A one-dimensional cluster A₃B₂ with contact forces

The real line holds three bosons A of mass 9 and two bosons B of mass 1. H = Σpᵢ²/2mᵢ + Σgᵢⱼδ(xᵢ − xⱼ) over ten pairs (ħ = 1), where g(AA) = −4, g(AB) = −2 and g(BB) = 1. Is A₃B₂ stable, and where is the bottom E of its spectrum?

Decimal bounds, including those on the margin of stability, are rounded outwards (lower ones down, upper ones up). Percentages come from the printed bounds.

A pair of reduced mass μ has the cusp exp(−κ|x|), with κ = −μg: κ(AA) = 4 × 9/2 = 18, κ(AB) = 2 × 9/10 = 9/5 and κ(BB) = −1 × 1/2 = −1/2. So A₂ is bound at −½ × 18 × 4 = −36 and AB is bound at −½ × 9/5 × 2 = −9/5.

Hall–Post: the internal kinetic energy is the sum of the pairs' relative ones with weights (mᵢ + mⱼ)/29, and each weight divides that pair's energy. Dropping the BB repulsion leaves E ≥ −3 × 36/(18/29) − 6 × (9/5)/(10/29) = −5133/25 = −205.3200.

Barta: E is at least the least Hψ/ψ of any positive ψ. The product ψ of the ten cusps cancels every δ, and decays in each gap at the rate a = Σκ of the pairs spanning it. With vᵢ = −∂ᵢ ln ψ/mᵢ, the six orderings up to reflection have
ordering | a | v | Hψ/ψ = −Σ½mv² | probability
AAABB | 198/5, 216/5, 54/5, 49/10 | −22/5, −2/5, 18/5, 59/10, 49/10 | −2178/25 − 18/25 − 1458/25 − 3481/200 − 2401/200 = −17557/100 | 0.3677
AABAB | 198/5, 216/5, 409/10, 49/10 | −22/5, −2/5, 23/10, 4, 49/10 | −2178/25 − 18/25 − 529/200 − 72 − 2401/200 = −17449/100 | 0.0971
AABBA | 198/5, 216/5, 409/10, 198/5 | −22/5, −2/5, 23/10, 13/10, 22/5 | −2178/25 − 18/25 − 529/200 − 169/200 − 2178/25 = −3569/20 | 0.0120
ABAAB | 198/5, 409/10, 409/10, 49/10 | −22/5, −13/10, 0, 4, 49/10 | −2178/25 − 169/200 − 72 − 2401/200 = −17197/100 | 0.1025
ABABA | 198/5, 409/10, 409/10, 198/5 | −22/5, −13/10, 0, 13/10, 22/5 | −2178/25 − 169/200 − 169/200 − 2178/25 = −17593/100 | 0.0063
BAAAB | 49/10, 409/10, 409/10, 49/10 | −49/10, −4, 0, 4, 49/10 | −2401/200 − 72 − 72 − 2401/200 = −16801/100 | 0.4144
The least value, in AABBA, proves E ≥ −3569/20 = −178.4500. The probabilities go as 1/Πa, halved for ABABA and BAAAB with no separate mirror image, and averaging with their unrounded values gives E ≤ −172.0003.

The v need not be a gradient. Squaring ∂ᵢ + mᵢvᵢ proves E ≥ −max Σ½mv² whenever the separation speeds of two neighbours, before and after their exchange, add up to at least −2g: 8 for AA, 4 for AB and −2 for BB. The optimum rounds to this, with v reversed and negated in mirror images.
ordering | v | Σ½mv²
AAABB | −4.38, −0.38, 3.62, 5.59, 4.59 | 172.1075
AABAB | −4.37, −0.37, 1.95, 3.98, 4.96 | 172.03595
AABBA | −4.35, −0.35, 2.28, 1.28, 4.3 | 172.3259
ABAAB | −4.38, −1.68, 0, 4, 5.03 | 172.39145
ABABA | −4.34, −1.37, 0, 1.37, 4.34 | 171.3973
BAAAB | −5.3, −4, 0, 4, 5.3 | 172.09
In AAABB, for instance, AA has 2 × 4 = 8, AB has 1.97 + 2.03 = 4 with AABAB and BB has 2 × (−1) = −2. Hence E ≥ −172.39145.

For an upper bound, let the rate in a gap depend freely on the two groups that it separates: a = 39.5 for A–A₂B₂, 5.1 for B–A₃B, 43 for A₂–AB₂, 41.1 for AB–A₂B and 10.6 for B₂–A₃.
ordering | probability | v | Σ½mv² | contacts Σga
AAABB | 0.3812 | −79/18, −7/18, 3.6, 5.5, 5.1 | 173.8 | −158 − 172 − 21.2 + 5.1 = −346.1
AABAB | 0.0983 | −79/18, −7/18, 1.9, 4, 5.1 | 174.2 | −158 − 86 − 82.2 − 10.2 = −336.4
AABBA | 0.0127 | −79/18, −7/18, 1.9, 1.6, 79/18 | 177.1 | −158 − 86 + 41.1 − 79 = −281.9
ABAAB | 0.1029 | −79/18, −1.6, 0, 4, 5.1 | 173.0 | −79 − 82.2 − 164.4 − 10.2 = −335.8
ABABA | 0.0066 | −79/18, −1.6, 0, 1.6, 79/18 | 175.9 | −79 − 82.2 − 82.2 − 79 = −322.4
BAAAB | 0.3983 | −5.1, −4, 0, 4, 5.1 | 170.0 | −10.2 − 164.4 − 164.4 − 10.2 = −349.2
The unrounded entries give E ≤ −172.0478, and sums of 3, 8 and 24 such functions, with identical particles told apart and then symmetrized, give −172.0567, −172.0718 and −172.0766 (4.2 s).

Against E ≤ −172.0766, relative gaps are 19% for Hall–Post, 3.7% for Barta and 0.026% for the unrounded v, whose bound is −172.1210 (10 ms). Dropping the BB repulsion lowers that to −174.625. Uncertified, the optimum's multipliers (and the trial state) give probability 0.382 (0.394) to BAAAB, 0.396 (0.385) to AAABB and 0.103 (0.103) to ABAAB, the trial state's three likeliest orderings, while ⟨δ⟩ is 24.26 (24.25) for AA, 4.62 (4.62) for AB and 2.33 (2.39) for BB.

The same bound on the fragments gives thresholds of at least −159.3009 for B + A₃B, −144 for B₂ + A₃, at least −48.2051 for A + A₂B₂, at least −44.7004 for AB + A₂B and at least −38.8959 for A₂ + AB₂. So A₃B₂ is stable, by at least 12.7757, or about 7.4% of |E|.